Cutting planes from counting electrons and coupling spins: 7 electrons in 6 orbitals of the radical [N]=[SiH2]

The radical H₂NSi (SMILES [N]=[SiH2]). It lies in the yz plane. Bond lengths in Å: N–Si 1.61. We keep 7 electrons in 6 atom-centred combinations of ROHF/6-31G* orbitals of the doublet, and freeze the other 16. They are 1 = sp(N→Si), 2 = sp(Si→N), 3 = sp(N), 4 = px(N), 5 = px(Si), 6 = py(N).

H = Σ h_pq E_pq + ½ Σ (pq|rs)(E_pq E_rs − δ_qr E_ps), where E_pq = a_p†a_q + b_p†b_q, and a and b annihilate up and down electrons. Our bounds are for this finite model, defined by these rounded integrals, with h_pq = h_qp, (pq|rs) = (qp|rs) = (rs|pq) and all others zero. All energies are in millihartree.
h11 = −4158, h22 = −2425, h33 = −3796, h44 = −3697, h55 = −1984, h66 = −3575, h12 = −518, h13 = −243, h23 = −164, h45 = −82
(11|11) = 911, (11|22) = 438, (11|33) = 569, (11|44) = 678, (11|55) = 317, (11|66) = 647, (22|22) = 443, (22|33) = 312, (22|44) = 361, (22|55) = 365, (22|66) = 365, (33|33) = 749, (33|44) = 627, (33|55) = 244, (33|66) = 586, (44|44) = 689, (44|55) = 282, (44|66) = 586, (55|55) = 378, (55|66) = 278, (66|66) = 616
(12|12) = 21, (13|13) = 18, (14|14) = 80, (15|15) = 2, (16|16) = 74, (23|23) = 15, (24|24) = 11, (25|25) = 48, (26|26) = 21, (34|34) = 92, (35|35) = 3, (36|36) = 79, (45|45) = 7, (46|46) = 32, (56|56) = 2
(11|12) = 35, (11|13) = 35, (11|23) = −4, (11|45) = −1, (22|12) = 42, (22|13) = 8, (22|23) = −34, (22|45) = 11, (33|12) = −2, (33|13) = −8, (33|23) = 50, (33|45) = −16, (44|12) = 15, (44|13) = 32, (44|23) = 22, (44|45) = −8, (55|12) = 18, (55|13) = 7, (55|23) = −28, (55|45) = 1, (66|12) = 18, (66|13) = 30, (66|23) = 16, (66|45) = −5
(12|13) = 1, (12|23) = −8, (12|45) = 8, (13|23) = −5, (14|15) = 2, (14|24) = 12, (14|25) = 20, (14|34) = 50, (14|35) = −6, (15|24) = 3, (15|25) = 4, (15|35) = −1, (16|26) = 16, (16|36) = 44, (23|45) = −3, (24|25) = 16, (24|34) = 14, (24|35) = −3, (25|34) = 12, (25|35) = −9, (26|36) = 14, (34|35) = −10, (46|56) = 1

How far can a lower bound on the energy E of the lowest doublet be raised by linear inequalities that can be derived by hand, with no new matrix conditions? The variational 2-RDM (two-electron reduced density matrix) lower bound, or bootstrap, is a semidefinite program. Its unknowns are the one- and two-body moments (expectation values), and it minimizes ⟨H⟩ under conditions that the true state meets. The moments that it finds, the minimizer, need not be those of any state. They can be taken real, and averaged over spin rotations and the changes of orbitals' signs that leave H unchanged. For an open shell, averaging over rotations makes the program smaller but the bound weaker. We start with the sum rules ⟨N⟩ = 7, ⟨E_pq N⟩ = 7⟨E_pq⟩ and ⟨S²⟩ = ¾, and with ⟨O†O⟩ ≥ 0 for every O that removes two electrons (the P condition), adds two (Q) or moves one (G). At each step we try several further conditions, and keep the cheapest that gains at least two thirds as much as the best.

For orbital 1, say, α1 = a1†a1, β1 = b1†b1, α1′ = 1 − α1, n1 = E11, q1 = n1 − 1, S1 is its spin, and s1 projects on single occupation. A configuration lists the number of electrons in each orbital. The upper bound comes from a trial state, here the lowest doublet eigenvector, at −15044.091. Its main configurations, with their weights rounded down, are 112111 29.9%, 202111 29.8%, 112201 16.4%, 202201 9.7%, 022111 4.1%, 022201 4.0%. Numbers are computed in floating point unless they are called proved. Proved bounds are rounded outwards. Unproved energies and gains can be off by 1 in their last digit, as we round them so that they add up. Working uses the printed numbers, an expectation value given without working uses the unrounded moments, and a 0 may be a small number rounded.

Step 1. P, Q and G give −15051.336, which leaves a gap of 7.245. We show a few of the moments, rounded, in units of 10⁻⁵. We mostly pick ones that differ a lot from the trial state's, or that a test below depends on.
moment | meaning | trial state | minimizer
q1q4 | excess electrons in sp(N→Si) times excess electrons in px(N) | 2523 | 1489
S2·S4 | spin correlation of sp(Si→N) and px(N) | −2190 | −2849
S4·S5 | spin correlation of px(N) and px(Si) | −46472 | −47835
S4·S6 | spin correlation of px(N) and py(N) | 7561 | 10934
S5·S6 | spin correlation of px(Si) and py(N) | −9006 | −11512
E13 | an electron from sp(N) to sp(N→Si) | −1168 | −1081
E43² | a pair from sp(N) to px(N) | −1312 | −2176
Against the trial state, the minimizer changes the terms of H that move no electrons by −7.04. Among the others, it saves most on moving an electron from sp(N) to sp(N→Si) (−1.44), then a pair from sp(N) to px(N) (−0.80), then a pair from sp(N→Si) to px(N) (−0.78).

To find the numbered tests, we scan thousands of simple inequalities at the minimizer, and pick a few that it breaks, favouring short ones with a large estimated gain. For contrast, we sometimes add one that it meets.

(1) W = 5 S4·S5 − 3 S4·S6 vanishes unless px(N) has an unpaired electron. If only orbital 5 has one too, W ≥ −15/4, and if only 6 has, W ≥ −¾. If both have, W is ½ in the quartet and −4 or 3 in the doublets. So W ≥ −4 s4.
⟨4 s4 + 5 S4·S5 − 3 S4·S6⟩ = 4(65528) + 5(−47835) − 3(10934) = −9865, which is impossible. The trial state gives 1525.

(2) X = α1 + α2 + α4 − 1 takes integer values, so X(X − 1) ≥ 0.
⟨½X(X − 1)⟩ = ⟨1 − α1 − α2 − α4 + α1α2 + α1α4 + α2α4⟩ = 100000 − 67278 − 32794 − 61644 + 150 + 40629 + 20889 = −48, which is impossible. The trial state gives 94. Mixing in 48/142 ≈ 34% of the trial state would repair it, so alone it can close at most that much of the gap.

A triangle inequality says that the probabilities of an occupation pattern on three spin orbitals and of its opposite have a nonnegative sum.
A condition's cost is its number of Lagrange multipliers: one for an equation or inequality, and r(r + 1)/2 for each spin block with r rows, which makes 2034 for P, Q and G. Its gain is the rise in the bound when we add it and solve again.
condition | cost | gain
(1) alone | 1 | 0.998
(2) alone | 1 | 0.028
(2) for every choice of orbitals | 20 | 0.031
(1) for every choice of orbitals | 120 | 0.998
all triangle inequalities | 440 | 0.041
We keep (1) alone, and the gap falls to 6.247.

Step 2. The unit is now 10⁻⁴.
moment | meaning | trial state | minimizer
q6 | excess electrons in py(N) | 0 | 240
s6 | py(N) singly occupied | 10000 | 9754
S1·S2 | spin correlation of sp(N→Si) and sp(Si→N) | −3599 | −3681
S2·S4 | spin correlation of sp(Si→N) and px(N) | −219 | −333
E13 | an electron from sp(N) to sp(N→Si) | −117 | −99

(3) Let T = S1 + S2, the spin of sp(N→Si) and sp(Si→N), and R = S − T. They must couple to spin ½, so T·S = ½(S² + T² − R²) is 0 if T² = 0, and otherwise has these ranges: T² = ¾, −¼ to ¾; T² = 2, −½ to 1. So T² + 3 T·S ≥ 0.
⟨T²⟩ = ⟨¾ s1 + ¾ s2 + 2 S1·S2⟩ = ¾(4946) + ¾(4926) + 2(−3681) = 42
⟨T·R⟩ = ⟨S1·S3 + S1·S4 + S1·S5 + S1·S6 + S2·S3 + S2·S4 + S2·S5 + S2·S6⟩ = −16 + 275 + (−335) + 339 + (−9) + (−333) + 288 + (−339) = −130
With T·S = T² + T·R, ⟨T² + 3 T·S⟩ = ⟨4 T² + 3 T·R⟩ = 4(42) + 3(−130) = −222, which is impossible. The trial state gives 95. So alone it can close at most 222/317 ≈ 70% of the gap.

(4) X = α1 + α2 − β4 takes integer values, so X(X − 1) ≥ 0.
⟨½X(X − 1)⟩ = ⟨β4 + α1α2 − α1β4 − α2β4⟩ = 6161 + 16 − 3883 − 2303 = −9, which is impossible. The trial state gives 14.2. So alone it can close at most 9/23.2 ≈ 39% of the gap.

condition | cost | gain
(3) alone | 1 | 0.251
(4) alone | 1 | 0.093
(3) and (4) | 2 | 0.257
(3) for every choice of orbitals | 15 | 0.251
(2) for every choice of orbitals | 20 | 0.080
(4) for every choice of orbitals | 60 | 0.094
all triangle inequalities | 440 | 0.145
The last addition has raised the gain of all triangle inequalities from 0.041 to 0.145. We keep (3) alone, and the gap falls to 5.996.

Step 3. The unit is now 10⁻⁵.
moment | meaning | trial state | minimizer
q6 | excess electrons in py(N) | 0 | 2192
s6 | py(N) singly occupied | 100000 | 97756
S1·S2 | spin correlation of sp(N→Si) and sp(Si→N) | −35993 | −36843
S1·S6 | spin correlation of sp(N→Si) and py(N) | 1866 | 2863
E13 | an electron from sp(N) to sp(N→Si) | −1168 | −742

(5) While sp(N) holds one electron, the other orbitals have spin 0 or 1, to make ½ in all. Then S3·S = ½(S² + S3² − (S − S3)²) is ¾ or −¼. So S3·S ≤ ¾ s3.
⟨S3·S⟩ = ⟨¾ s3 + S1·S3 + S2·S3 + S3·S4 + S3·S5 + S3·S6⟩ = ¾(626) + (−141) + (−74) + 120 + 27 + 18 = 419.5
⟨¾ s3 − S3·S⟩ = ¾(626) − 419.5 = 50, so it holds. The trial state gives 139.

(6) X = α1 + α2 + β6 − α3′ − 1 takes integer values, so X(X − 1) ≥ 0.
⟨½X(X − 1)⟩ = ⟨1 − α1 − α2 + 2 α3′ − β6 + α1α2 − α1α3′ + α1β6 − α2α3′ + α2β6 − α3′β6⟩ = 100000 − 67087 − 32990 + 2(587) − 51096 + 166 − 460 + 33265 − 268 + 17682 − 549 = −163, which is impossible. The trial state gives 204. So alone it can close at most 163/367 ≈ 44% of the gap.

condition | cost | gain
(6) alone | 1 | 0.122
(5) for every choice of orbitals | 6 | 0.000
(4) for every choice of orbitals | 60 | 0.006
all triangle inequalities | 440 | 0.022
We keep (6) alone, and the gap falls to 5.874.

One more scan finds no promising inequality that differs much from the earlier tests, so we stop.

Erdahl's T1 condition is ⟨O†O + OO†⟩ ≥ 0 for any sum O of products of three annihilators. The three-body terms cancel. T2 is like T1, but for products of a creator followed by two annihilators. T2′ extends T2 by letting each of its two squares add its own single annihilators, on any of the same orbitals, to O.
These three additions cost 3, and close 19% of the gap. Leaving out each addition in turn would lose 1.204, 0.371 and 0.122. For comparison, P, Q and G would leave 1.723 with all of T1 at a cost of 2695, or 0.322 with all of T2′ at a cost of 30201. On top of all of T2′, our inequalities would add next to nothing.

For the member of the multiplet with Sz = S, which S₊ annihilates, instead of the average over rotations, P, Q and G alone would cost 5772 and leave an energy gap of 2.376.

For the conditions that we kept, the Lagrange multipliers write H as a constant plus terms with nonnegative expectation values (a sum-of-squares certificate, too long to print). Rounding them and the trial state, checking in exact arithmetic and rounding the result outwards proves −15049.966 ≤ E ≤ −15044.090.
Evaluating the certificate in the trial state shows where the remaining gap is, rounded so as to add up: 0.395 in P, 1.602 in Q, 3.077 in G, 0.229 in (1), 0.267 in (3) and 0.304 in (6).